Weighted clusters for the spin-1 XY model with single-ion anisotropy on a modulated body-centred cubic lattice, J = (−1, 0.3), Δ = 0, D = 4

Spins 1 sit on an infinite body-centred cubic lattice with a periodic pattern of couplings. Its 3D cell has four sites (A, B1, B2, C), and B1(0,1,0) is B1 shifted by (0,1,0) cells. Each cell's 16 bonds form two symmetry classes:
class 1, J₁ = −1: A–B1, A–B1(0,1,0), A–B1(0,0,−1), A–B1(1,1,0), A–B2, A–B2(0,0,−1), A–B2(0,−1,−1), A–B2(−1,−1,−1) (making a connected net)
class 2, J₂ = 0.3: B1–C, B1–C(1,0,0), B1–C(0,−1,0), B1–C(0,−1,−1), B2–C, B2–C(1,0,0), B2–C(1,1,0), B2–C(1,1,1) (making a connected net)
H = Σ J (SˣᵢSˣⱼ + SʸᵢSʸⱼ + Δ SᶻᵢSᶻⱼ) + D Σ (Sᶻᵢ)² counts each bond once, with Δ = 0, D = 4 and ħ = 1. Bound the ground-state energy per site, e.

Bounds are rounded outwards (lower ones down, upper ones up), and the levels in the term-by-term sum down. Gaps and percentages come from the printed numbers.

Let t₁, t₂ be the means of ⟨SˣSˣ + SʸSʸ⟩ over each class, z₁, z₂ those of ⟨SᶻSᶻ⟩ over each class and q(A), q(B), q(C) those of ⟨(Sᶻ)²⟩ over each letter's sites. Then e = −2t₁ + 0.6 t₂ + q(A) + 2q(B) + q(C). One bond splits by its total Sᶻ, with levels ±√2, 0, 1, −1, 0 in class 1; ±√0.18, 0, −0.3, 0.3, 0 in class 2. (Sᶻ)² is 0 or 1. Term by term, e ≥ −2 × 1.4143 − 2 × 0.4243 = −3.6772.

Any state bounds e from above. These repeat a unit along the given cell vectors, perhaps with commuting or disjoint gates on top, so that interval arithmetic can evaluate them on the infinite lattice.
optimized unit | repeated by | e ≤
four unentangled spins | (1,0,0) (0,1,0) (0,0,1) | −1.0434
two 10-site clusters | (2,2,1) (1,0,1) (0,1,2) | −1.0724
two 10-site clusters joined by five 3-site gates | (2,2,1) (1,0,1) (0,1,2) | −1.0883

For Anderson's cluster bound, spread one cell's total couplings, −8 for t₁, 2.4 for t₂, 0 for z₁, 0 for z₂, 4 for q(A), 8 for q(B) and 4 for q(C), over the matching terms in a cluster, to make an operator W. Averaged over its symmetry copies, ⟨W⟩ = 4e in the ground state, so e ≥ λ/4 for its lowest eigenvalue λ. The weights can be tuned, and other terms added with weights that cancel over equivalent places, since neither changes that average. These are five of 29 clusters tried with tuned weights, each the best trade-off of bound and simplicity in its size range, except III, picked as a weaker contrast:
I, a square: A, B1, C, B1(0,1,0)
II, a class-2 bond with three of its 14 neighbours: B1, C, A, A(0,0,1), A(−1,−1,0)
III, a class-1 bond with one of its 14 neighbours and two further sites: A, B1, C(0,−1,0), B2(−1,−2,0), A(−1,−2,1)
IV, a class-2 bond with five of its 14 neighbours: B1, C, A, B2, B2(−1,−1,−1), A(0,0,1), A(−1,−1,0)
V, B1 with its eight neighbours: B1, A, A(0,−1,0), A(0,0,1), A(−1,−1,0), C, C(1,0,0), C(0,−1,0), C(0,−1,−1)

The table has certified lower bounds on e, with the number of free weights in brackets. The gap is from a row's best bound to the best trial state's energy, relative to 3.7550, that state's depth below the infinite-temperature energy 8/3.
cluster | sites | bonds by class | equal weights | tuned weights | added pair terms | added three-site terms | gap | seconds
I | 4 | 2+2 | −1.6669 | none free | none free | none free | 15% | 0.1
II | 5 | 3+1 | −1.4568 | none free | none free | none free | 9.8% | 0.1
III | 5 | 2+2 | −1.8674 | none free | none free | none free | 21% | 0.1
IV | 7 | 7+3 | −1.3944 | −1.3559 (10) | −1.3535 (20) | −1.3533 (82) | 7.1% | 5
V | 9 | 4+4 | −1.3057 | none free | none free | not run | 5.8% | 1
The 4 sites of I beat the 5 of III by 0.2005.

Number the sites of V from 1 to 9. Equal weights put −2 for t₁ on 1–2, 1–3, 1–4, 1–5; 0.6 for t₂ on 1–6, 1–7, 1–8, 1–9; 0 for z₁ on 1–2, 1–3, 1–4, 1–5; 0 for z₂ on 1–6, 1–7, 1–8, 1–9; 1 for q(A) on 2, 3, 4, 5; 8 for q(B) on 1; 1 for q(C) on 6, 7, 8, 9. For total Sᶻ = 0, 1, 2, 3, 4, W's lowest levels are −5.2227, −4.9659, −4.3242, −3.4237, −2.3058, and no other sector goes below the least of them. Interval Cholesky factorization proves W ≥ −5.2228, so e ≥ −1.3057.

So −1.3057 ≤ e ≤ −1.0883, which is 0.0449 to 0.2623 below the unentangled state's −1.0434.
uncertified mean | optimum of cluster V | best trial state | difference × coefficient in e
t₁ | 0.9824 | 0.9062 | 0.1524
t₂ | −0.6555 | −0.6754 | −0.0119
z₁ | −0.0635 | −0.0204 | 0.0000
z₂ | −0.0142 | −0.0021 | 0.0000
q(A) | 0.3113 | 0.3648 | 0.0535
q(B) | 0.3108 | 0.3014 | −0.0188
q(C) | 0.1196 | 0.1618 | 0.0422
The last column adds up to 0.2174, which is cluster V's gap.

Retuning cluster IV, without added terms, at other values of D gives these bounds, beside some of its uncertified means:
D | e ≥ | q(A) | q(B) | q(C)
1 | −2.3831 | 0.44 | 0.44 | 0.38
2 | −1.9867 | 0.41 | 0.39 | 0.29
3 | −1.6448 | 0.37 | 0.34 | 0.21
5 | −1.1172 | 0.27 | 0.24 | 0.11
6 | −0.9248 | 0.22 | 0.19 | 0.08
8 | −0.6571 | 0.13 | 0.12 | 0.04
Used as a trial state at another D, the original ground state has energy e + (0.25 q(A) + 0.5 q(B) + 0.25 q(C))(D − 4), which can't be below that row's bound. Since e ≤ −1.0883, D = 8 gives 0.25 q(A) + 0.5 q(B) + 0.25 q(C) ≥ (−0.6571 + 1.0883)/4 ≥ 0.107 and D = 1 gives 0.25 q(A) + 0.5 q(B) + 0.25 q(C) ≤ (−2.3831 + 1.0883)/(−3) ≤ 0.432.